Onsager's bound for 58 line charges in an anisotropic harmonic trap

58 classical line charges (or point vortices) move in a plane: 50 of kind A (charge q = 1) and 8 of kind B (charge q = 3). A pair at distance r has the energy −qq′ ln r, and the trap gives each particle q(x² + 2y²)/2. Enclose the lowest energy E₀.

Bounds are rounded outwards (lower ones down, upper ones up). Gaps come from the printed bounds, and shares of the gap are rounded so that they add up.

Onsager's idea is to smear each charge over a disc of radius a. By Newton's theorem that can only lower the repulsions, and it adds the self-energy q²(1/8 − ½ ln a). The result is a charged fluid, whose energy is convex in its density, so it can't lie below the fluid's equilibrium.

The fluid. A uniform ellipse with charge Q = 74 and semi-axes X, Y has the inner field 2Q(x/X, y/Y)/(X + Y). To cancel the trap it needs X(X + Y) = 148 and Y(X + Y) = 74. So (X + Y)² = 222, X = 9.9331 and Y = 4.9666. Its energy is Q²[3/8 − ½ ln((X + Y)/2)] = 5476[3/8 − ¼ ln(111/2)] = −3444.9284.

Smearing also raises a particle's trap energy by (3/8)qa². The two costs are least at a² = (2/3)q, when the disc has the fluid's density, and then total q²(3/8 − ½ ln a). The table uses the unrounded a.
kind | a | cost each | cost in all
A | 0.8165 | 0.476366 | 23.8183
B | 1.4142 | 1.815419 | 14.5234
Subtracting 38.3417 gives E₀ ≥ −3483.271.

The best of 300 numerical descents gives −3483.271 ≤ E₀ ≤ −3482.934. Smearing adds 20.33 to each of its second moments Σqx², which the table compares with the fluid's.
axis | fluid's edge | farthest particle | fluid's moment | crystal's | smeared crystal's
x | 9.93 | 9.24 | 1825 | 1805 | 1825
y | 4.97 | 4.25 | 456.3 | 436.0 | 456.3

Overlapping discs account for 14.1% of the gap (uncertified, from unrounded values): 73 AA pairs within 1.63, the closest at 1.38 (8.0%); 35 AB pairs within 2.23, the closest at 1.98 (5.4%) and 4 BB pairs within 2.83, the closest at 2.60 (0.7%). The rest is the smeared crystal's energy above the fluid's. Relative to Σq² = 122, the gap is 0.28%. Other shapes, each at its best size, do no better:
smearing | lower bound | gap
hollow rings | −3489.17 | 5.1%
Gaussian clouds | −3485.63 | 2.2%
discs of one radius, 1.048 | −3487.80 | 4.0%